A Landau-level droplet of five bosons at L = 16 with Gaussian repulsion: bounds from smaller clusters

Five bosons in the plane are restricted to one Landau level, with orbitals of angular momentum 0, 1, 2, … and total angular momentum L = 16, which leaves 101 states. A pair of relative angular momentum m (even) has the energy V_m = (1/2)^m, as for a Gaussian potential in the lowest level. Bound the least interaction energy E.

Bounds are rounded outwards (lower ones down, upper ones up), the certificate's constant down, and the first term of each S(x) up. Gaps come from the printed numbers.

The energy is Σ V_m n_m, where n_m ≥ 0 is the mean number of pairs with that m, so conditions on the n_m bound it from below. The m of the 10 pairs sum to 5/2 times the part of L that isn't in the centre of mass, so Σ m n_m ≤ 5·16/2 = 40, a mean m ≤ 4. The optimum, on the convex hull of V_m, is n₄ = 10, with V₄ = 1/16, so E ≥ 10·(1/16) → 0.62.

The guiding-centre structure factor at wave number √x is a mean square. Averaged over directions, that says S(x) = 2.5 exp(x/2) + Σ n_m L_m(x) ≥ 0, with Laguerre's L_m. With the first term rounded up, that optimum has S(0.8) ≈ 3.73 + 10·(−0.604) ≈ −2.3. Imposing it at 19 points up to x = 5 gives 1.29, at n₂ ≈ 4.26, n₄ ≈ 3.61 and n₈ ≈ 2.13 (rounded afterwards). The rounded certificate is V_m ≥ 0.4243 − 0.0465 m + 0.291 L_m(0.8) for m = 0, 2, …, 16, so E ≥ 10·0.4243 − 0.0465·40 − 0.291·3.73 ≥ 1.29.

Clusters give another bound. Let e_k(M) be the least energy of k particles with angular momentum M. Any k of the five have the same energy per pair as the whole, and a mean internal M ≤ 16(k − 1)/4, so the lower convex hull of e_k over all M ≤ 16 bounds that energy. Only M near the mean are listed, but the hull also takes in the others, bounded by diagonalization or by the hull for k − 1.
k = 3, mean M ≤ 8: for M = 3 to 13, e₃ ≥ 1.3125, 1.3125, 1.1367, 0.5093, 0.5093, 0.4545, 0.2174, 0.2174, 0.2174, 0.0867, 0.0867. The hull rests on M = 6 and 9, so E ≥ (10/3)·[(1/3)·0.5093 + (2/3)·0.2174] ≥ 1.04.
k = 4, mean M ≤ 12: for M = 7 to 16, e₄ ≥ 2.1029, 1.6146, 1.6146, 1.5104, 1.3657, 0.7952, 0.7952, 0.7543, 0.6461, 0.4483. The hull rests on M = 12, so E ≥ (10/6)·0.7952 ≥ 1.32.

From above, the best single configuration, in the orbitals 0¹ 4⁴ (exponents are occupations), has n₀, n₂, …, n₁₄ ≈ 2.14, 3.94, 1.34, 0.94, 1.64, 0, 0, 0 and, from all its unrounded n_m, E ≤ 3.24. Diagonalization gives 0.79, 3.67, 2.57, 1.40, 0.96, 0.52, 0.08, 0.005 and E ≤ 1.90.
bound | largest matrix | E ≥ | gap/1.90 | time
pairs | 1 | 0.62 | 67% | –
pairs and S(x) | 1 | 1.29 | 32% | 1 ms
k = 3 | 21 | 1.04 | 45% | 10 ms
k = 4 | 64 | 1.32 | 31% | 10 ms

For L = 13 to 18, the best of these methods, rerun at each L, put E in [2.09, 2.55], [1.83, 2.39], [1.58, 1.95], [1.32, 1.90], [1.21, 1.87], [1.10, 1.76].